Casimir inequalities for a spin-1 Heisenberg strip with five sites and one triangle per cell

Each cell n ∈ ℤ has spins aₙ, bₙ, cₙ, dₙ and fₙ of length 1 (ħ = 1), and

H = Σₙ [aₙ·bₙ + bₙ·cₙ + aₙ·cₙ + cₙ·dₙ + fₙ·aₙ₊₁ + dₙ·fₙ].

Bound the ground-state energy per cell, e, in exact rationals by adding angular momenta.

Bounds and percentage ranges are rounded outwards (lower ends down, upper ends up), but a fraction's decimal after ≈ is rounded to the nearest. The gap and percentages come from the printed bounds.

Averaged over n, let x = ⟨aₙ·bₙ + bₙ·cₙ⟩/2, y = ⟨aₙ·cₙ⟩, z = ⟨cₙ·dₙ + fₙ·aₙ₊₁⟩/2 and u = ⟨dₙ·fₙ⟩, so that e = 2x + y + 2z + u. A block here is two groups of spins, with one coupling inside each and one between them. The pairs in a group of total length A add up to [A(A + 1) − Σs(s + 1)]/2, and groups of lengths A ≥ B have a scalar product in [−B(A + 1), AB]. A block's lowest level, averaged over its images under the lattice's symmetries, is a linear inequality on the means, and a linear program combines these.

Single bonds give x ≥ −2, y ≥ −2, z ≥ −2 and u ≥ −2, so e ≥ −4 − 2 − 4 − 2 = −12.

Blocks of three spins:
- (a₁ + b₁ + c₁)² ≥ 0 puts its three pairs' sum at or above (0 − 3×2)/2, so 2x + y ≥ −3 (the last optimum had −6).
- d₁·(c₁ + f₁) ≥ −1×(2 + 1), so z + u ≥ −3 (was −4).
Then e = (2x + y) + z + (z + u) ≥ −3 − 2 − 3 = −8. An optimal point is x = −1, y = −1, z = −2, u = −1. Such blocks of four, five or six gain nothing in x, y, z and u alone.

Bring in the uncoupled p = ⟨bₙ·dₙ + fₙ·bₙ₊₁⟩/2 and q = ⟨aₙ·dₙ + fₙ·cₙ₊₁⟩/2, which must cancel in the end:
- With a₁ + b₁ + d₁ of length 0, 1, 2 or 3, 2 c₁·(a₁ + b₁ + d₁) + a₁·b₁ + a₁·d₁ + b₁·d₁ is at least 0 − 3 = −3, −4 − 2 = −6, −6 + 0 = −6 or −8 + 3 = −5, so 3x + 2y + 2z + p + q ≥ −6.
- With a₁ + b₁ of length 0, 1 or 2, −d₁·(a₁ + b₁) + a₁·b₁ is at least 0 − 2 = −2, −1 − 1 = −2 or −2 + 1 = −1, so x − p − q ≥ −2.
Then e = (1/2)(3x + 2y + 2z + p + q) + (1/2)(x − p − q) + (z + u) ≥ −3 − 1 − 3 = −7. An optimal point is x = −1, y = −1, z = −1, u = −2, p = 0, q = 1.

All two-group blocks of up to six among seven consecutive spins (ordered a₁, b₁, c₁, d₁, f₁, a₂, …), with 18 unknowns, stay at −7. The uncoupled p and q were picked with hindsight, by trying subsets of the means in this program's certificate.

From above, take products of blocks in which two groups at full length are coupled to their least total spin. The projection theorem gives the moments, and a bond between blocks has their product. Periods of 1 and 2 cells were searched.
- Single spins, repeated every cell: point a₁, d₁ up and b₁, c₁, f₁ down. Then x = (−1 + 1)/2 = 0, y = −1, z = −1 and u = −1, so e ≤ −4.
- Pairs, repeated every two cells: couple a₁ with b₁ to a singlet, so that ⟨a₁·b₁⟩ = −2; likewise c₁ with d₁; likewise f₁ with a₂; likewise b₂ with c₂; likewise d₂ with f₂. Then x = (−2×2 + 2×0)/4 = −1, y = 0, z = (−2×2 + 2×0)/4 = −1 and u = (0 − 2)/2 = −1, so e ≤ −5.
- Up to five spins, repeated every two cells: couple b₁ + d₁ (spin 2) with c₁ to total spin 1, pointing up, so that, for example, ⟨b₁·c₁⟩ = −3/2, ⟨bᶻ₁⟩ = 3/4 and ⟨cᶻ₁⟩ = −1/2; likewise f₁ + b₂ with a₂, pointing down; couple c₂ + f₂ (spin 2) with d₂ + a₃ (spin 2) to a singlet, so that, for example, ⟨c₂·d₂⟩ = −3/2. Then x = (2×0 − 2×3/2)/4 = −3/4, y = 0, z = −3/2 and u = (−9/16 − 3/2)/2 = −33/32, so e ≤ −177/32 ≈ −5.5313.

Numerically, weighted clusters of 8 spins certify e ≥ −6.601 (0.1 s for the best cluster tried), and a matrix-product state of bond dimension 32 certifies e ≤ −6.536 (0.6 s). The gap between the rational bounds −7 and −177/32 is 1.47, about 22% of |e| ≈ 6.536. By the numerical bounds, the rational lower bound's own error is 27 to 32% of that gap.

The matrix-product state has x = −1.145, y = −0.018, z = −1.423, u = −1.382, p = 0.485 and q = 0.151 (uncertified). Its excess over −7 is the sum of each inequality's slack times its multiplier:

inequality | slack | multiplier | product
3x + 2y + 2z + p + q ≥ −6 | 0.319 | 1/2 | 0.160
x − p − q ≥ −2 | 0.219 | 1/2 | 0.110
z + u ≥ −3 | 0.195 | 1 | 0.195

These products, from the rounded means, add up to 0.465.

With coupling J on the u bonds, e = 2x + y + 2z + Ju. Leaving out the uncoupled pairs, the inequalities above give:

J | optimal x, y, z, u | e ≥
0 to 2 | −1, −1, −2, −1 | −7 − J
2 to 4 | −1, −1, −1, −2 | −5 − 2J